Confining the equilibrium size of ³Σg⁺ in two electrons on four charges 2/3 (line)

Two electrons move in the continuum around fixed point charges: X(1), X(2), X(3) and X(4) lie on a line in that order, with spacing R. In atomic units Ĥ = h₁ + h₂ + 1/r₁₂ + C/R, with h = −∇²/2 − (2/3)/r_X(1) − (2/3)/r_X(2) − (2/3)/r_X(3) − (2/3)/r_X(4). Here C/R is the centres' exact repulsion, so C is 3·(4/9)/1 + 2·(4/9)/2 + (4/9)/3 ≈ 1.926. The point group is D∞h, of whose rotations about the z axis only multiples of 45° are used to sort the states. E(R) is the lowest level in ³Σg⁺ (totally symmetric). Where is its minimum, with the shape held fixed?

Bounds are rounded outwards (lower ones down, upper ones up), C is rounded down in the bound for small R, and each chord's constant term comes from its rounded slope. Gaps and percentages come from the printed numbers, and the gaps are rounded up.

At each size, h is replaced by certified lower bounds on its levels, and 1/r₁₂ by the smaller (Q r₁₂ Q)⁻¹ on a set Q of orbital pairs. That is Bazley's lower bound on E, and it also gives a ρ below the next level. A normalized ψ of K correlated Gaussians gives the upper bound λ, with residual r = (Ĥ − λ)ψ. For a shift c that makes Ĥ + c positive, (Ĥ − E)(Ĥ − ρ)/(Ĥ + c) ≥ 0. This weighted form of Temple's inequality puts E within the gap μ(ρ + c)/(ρ − λ) of λ, for a certified μ ≥ ⟨r|(Ĥ + c)⁻¹|r⟩, rounded up far enough to cover the rounding of λ. An uncertified scan with a small basis locates the well and guides the choice of sizes. At R = 4.02, where ρ = −0.385 and c = 1.771:

K | λ | weighted gap
8 | −0.5285 | 0.0103·1.386/0.1435 ≤ 0.0995
16 | −0.5326 | 0.00331·1.386/0.1476 ≤ 0.0311
32 | −0.53396 | 0.000584·1.386/0.14896 ≤ 0.00544
64 | −0.534186 | 6.77×10⁻⁵·1.386/0.149186 ≤ 0.000629
128 | −0.5342104 | 5.93×10⁻⁶·1.386/0.1492104 ≤ 0.0000551
256 | −0.53421245 | 6.25×10⁻⁷·1.386/0.14921245 ≤ 0.00000581

The well's lowest upper bound is U = −0.53421245, at R = 4.02. Other sizes, each with its own c, can do with fewer Gaussians where they lie well above that:

R | Bazley | ρ | K | λ | weighted gap | best lower bound L | seconds
1.3 | −0.1986 | −0.098 | 8 | −0.187 | 0.0131·2.541/0.089 ≤ 0.375 | −0.1986 | 13
2.6 | −0.5026 | −0.344 | 64 | −0.497201 | 9.28×10⁻⁵·1.546/0.153201 ≤ 0.000937 | −0.498138 | 17
3.45 | −0.5325 | −0.359 | 128 | −0.5306368 | 6.40×10⁻⁶·1.433/0.1716368 ≤ 0.0000535 | −0.5306903 | 26
3.8 | −0.5351 | −0.370 | 256 | −0.53377845 | 6.63×10⁻⁷·1.414/0.16377845 ≤ 0.00000573 | −0.53378418 | 66
3.93 | −0.5353 | −0.379 | 256 | −0.53414754 | 6.36×10⁻⁷·1.401/0.15514754 ≤ 0.00000575 | −0.53415329 | 58
3.98 | −0.5356 | −0.383 | 256 | −0.53420121 | 6.19×10⁻⁷·1.384/0.15120121 ≤ 0.00000567 | −0.53420688 | 67
4.02 | −0.5356 | −0.385 | 256 | −0.53421245 | 6.25×10⁻⁷·1.386/0.14921245 ≤ 0.00000581 | −0.53421826 | 70
4.055 | −0.5354 | −0.387 | 256 | −0.53420049 | 7.57×10⁻⁷·1.389/0.14720049 ≤ 0.00000715 | −0.53420764 | 62
4.1 | −0.5354 | −0.390 | 256 | −0.53415715 | 6.30×10⁻⁷·1.371/0.14415715 ≤ 0.00000600 | −0.53416315 | 62
4.23 | −0.5352 | −0.396 | 256 | −0.53387168 | 6.17×10⁻⁷·1.379/0.13787168 ≤ 0.00000618 | −0.53387786 | 65
4.55 | −0.5336 | −0.410 | 128 | −0.5323724 | 5.26×10⁻⁶·1.357/0.1223724 ≤ 0.0000584 | −0.5324308 | 20
5.4 | −0.5262 | −0.431 | 32 | −0.52535 | 0.000403·1.343/0.09435 ≤ 0.00574 | −0.5262 | 14
7.5 | −0.5075 | −0.444 | 8 | −0.5043 | 0.00321·1.39/0.0603 ≤ 0.0740 | −0.5075 | 12
12 | −0.4838 | −0.444 | 8 | −0.4817 | 0.00286·1.466/0.0377 ≤ 0.1113 | −0.4838 | 18

Scaling lengths by R turns R²Ĥ into a kinetic energy plus R times a fixed potential, so R²E is concave and lies above its chords. Between sizes a and b, R²(E − U) is therefore at least its own chord less |U|(R − a)(b − R). Give each size with L > U the reach w = R√((L − U)/|U|), rounded down. By Cauchy–Schwarz, E stays above U between two sizes whose reaches add up to more than the step between them:

R | L − U | w | w + next w, against the step
1.3 | 0.33561245 | 1.03 | 1.705 > 1.3
2.6 | 0.03607445 | 0.675 | 0.955 > 0.85
3.45 | 0.00352215 | 0.28 | 0.387 > 0.35
3.8 | 0.00042827 | 0.107 | 0.1483 > 0.13
3.93 | 0.00005916 | 0.0413 | 0.0541 > 0.05
3.98 | 0.00000557 | 0.0128 | —
4.02 | −0.00000581 | no reach | —
4.055 | 0.00000481 | 0.0121 | 0.0514 > 0.045
4.1 | 0.00004930 | 0.0393 | 0.1443 > 0.13
4.23 | 0.00033459 | 0.105 | 0.367 > 0.32
4.55 | 0.00178165 | 0.262 | 0.923 > 0.85
5.4 | 0.00801245 | 0.661 | 2.331 > 2.1
7.5 | 0.02671245 | 1.67 | 5.35 > 4.5
12 | 0.05041245 | 3.68 | —

For small R, uniting the centres and dropping the electrons' repulsion (1s 2s, charge 8/3) gives E ≥ −40/9 + 1.9259/R, which is at least 0.37 up to R = 0.4. Its reach there is 0.52, and 1.55 > 0.9 joins it to R = 1.3. Over R ≤ 12, then, E is lowest between R = 3.98 and 4.055 (±0.93%), which proves a local minimum. The chords there, rounded down to R²E ≥ 8.56539500 − 4.27825268R and 8.68828837 − 4.30882317R, keep E above −0.5342266 and −0.5342237, so that minimum is in [−0.5342266, −0.53421245]. Reaching R = 12 from there costs at least 0.05041245. The minimum is between 0.08976800 and 0.0897822 below separated centres with one 1s electron on a charge 2/3 and one 1s electron on another charge 2/3 (−2/9 − 2/9 = −4/9), a depth known to ±0.0079%. Other ways of breaking up, or of changing shape, may lie lower. Bazley's bounds alone first exceed U at R = 3.45 and 4.55, going outwards.